Anticommuting sets for a compass model on an infinite chain of linked triangles

Each site has a spin ½ with Pauli matrices X, Y, Z, and a string is a product of these. H is the sum of h over all shifts of the site numbers by multiples of 3. Enclose the ground-state energy per cell, e₀, for
  (a) h = Z₁Z₂ + X₁X₃ + Y₂Y₃ + X₃X₄
  (b) h = Z₁Z₂ + 4X₁X₃ + 3X₂X₃ + Y₃Y₄

Bounds are rounded outwards (lower ones down, upper ones up). Percentages come from the rounded numbers as printed.

(a) Giving each term its own lowest eigenvalue, e₀ ≥ −4. After averaging the state over shifts, a string and its shifts have the same mean. These terms anticommute:
  Z₁Z₂ with X₁X₃, Y₂Y₃
  X₁X₃ with Y₂Y₃
  Y₂Y₃ with X₃X₄
  X₃X₄ with Z₄Z₅
A sum Σ aP of mutually anticommuting strings squares to Σ a², so it is at least −√(Σ a²). Splitting the terms into such groups,
  Z₁Z₂ + X₁X₃ + Y₂Y₃ ≥ −√(1 + 1 + 1) = −√3
  X₃X₄ ≥ −1
and e₀ ≥ −1 − √3 ≥ −2.7321.

Putting a = ⟨P⟩ gives Σ⟨P⟩² ≤ 1 on any such set. These inequalities can be added with weights, even where the sets overlap. The weighted sets
  5 × {Z₁Z₂, X₁X₃, Y₂Y₃}
  2 × {Y₂Y₃, X₃X₄}
  2 × {X₃X₄, Z₄Z₅}
add up to 7⟨Z₁Z₂⟩² + 5⟨X₁X₃⟩² + 7⟨Y₂Y₃⟩² + 4⟨X₃X₄⟩² ≤ 9. By Cauchy–Schwarz, with each squared coupling divided by its coefficient in that sum,
  ⟨h⟩² ≤ 9·(1/7 + 1/5 + 1/7 + 1/4) = 927/140,
so e₀ ≥ −2.5733.

For an upper bound, take the state (unnormalized, with Z = 1 on ↑), repeated every three sites:
  4|↑↑↑⟩ + 4|↑↑↓⟩ + 3|↑↓↓⟩ − 7|↓↑↑⟩ − 6|↓↑↓⟩ − 2|↓↓↓⟩ on sites 1, 2 and 3, with ⟨X₁⟩ = −58/65, ⟨X₃⟩ = 58/65, ⟨X₁X₃⟩ = −4/5, ⟨Z₁Z₂⟩ = −29/65, ⟨Y₂Y₃⟩ = −2/5
A term's mean is the product of its parts' means in the blocks. This gives ⟨h⟩ = −29/65 − 4/5 − 2/5 + (58/65)·(−58/65) ≤ −2.4423.

Hence −2.5733 ≤ e₀ ≤ −2.4423, a gap of 5.4% of the trial energy's depth below the spectrum's mean (at 0). A ring of 12 sites gives −2.466 (uncertified).

(b) Term by term, e₀ ≥ −9. These terms anticommute:
  Z₁Z₂ with X₁X₃, X₂X₃
  X₁X₃ with Y₃Y₄
  X₂X₃ with Y₃Y₄
  Y₃Y₄ with Z₄Z₅, X₄X₆
Grouping the terms,
  Y₃Y₄ + Z₄Z₅ + 4X₄X₆ ≥ −√(1 + 1 + 16) = −3√2
  3X₂X₃ ≥ −3
and e₀ ≥ −3 − 3√2 ≥ −7.2427.

The weighted sets
  3 × {Z₁Z₂, X₂X₃}
  3 × {X₂X₃, Y₃Y₄}
  8 × {Y₃Y₄, Z₄Z₅, X₄X₆}
add up to 11⟨Z₁Z₂⟩² + 8⟨X₁X₃⟩² + 6⟨X₂X₃⟩² + 11⟨Y₃Y₄⟩² ≤ 14. By Cauchy–Schwarz,
  ⟨h⟩² ≤ 14·(1/11 + 16/8 + 9/6 + 1/11) = 567/11,
so e₀ ≥ −9√77/11 ≥ −7.1796.

For an upper bound, take the state, repeated every three sites:
  6|↑↑↑⟩ + 2|↑↑↓⟩ − 2|↑↓↑⟩ − 7|↑↓↓⟩ − 2|↓↑↑⟩ − 7|↓↑↓⟩ + 6|↓↓↑⟩ + 2|↓↓↓⟩ on sites 1, 2 and 3, with ⟨Y₁⟩ = ⟨Y₃⟩ = 0, ⟨X₁X₃⟩ = ⟨X₂X₃⟩ = −92/93, ⟨Z₁Z₂⟩ = −13/93
This gives ⟨h⟩ = −13/93 + 4·(−92/93) + 3·(−92/93) = −219/31 ≤ −7.0645.

Hence −7.1796 ≤ e₀ ≤ −7.0645, a gap of 1.6% of the trial energy's depth below the spectrum's mean (at 0). A ring of 12 sites gives −7.117.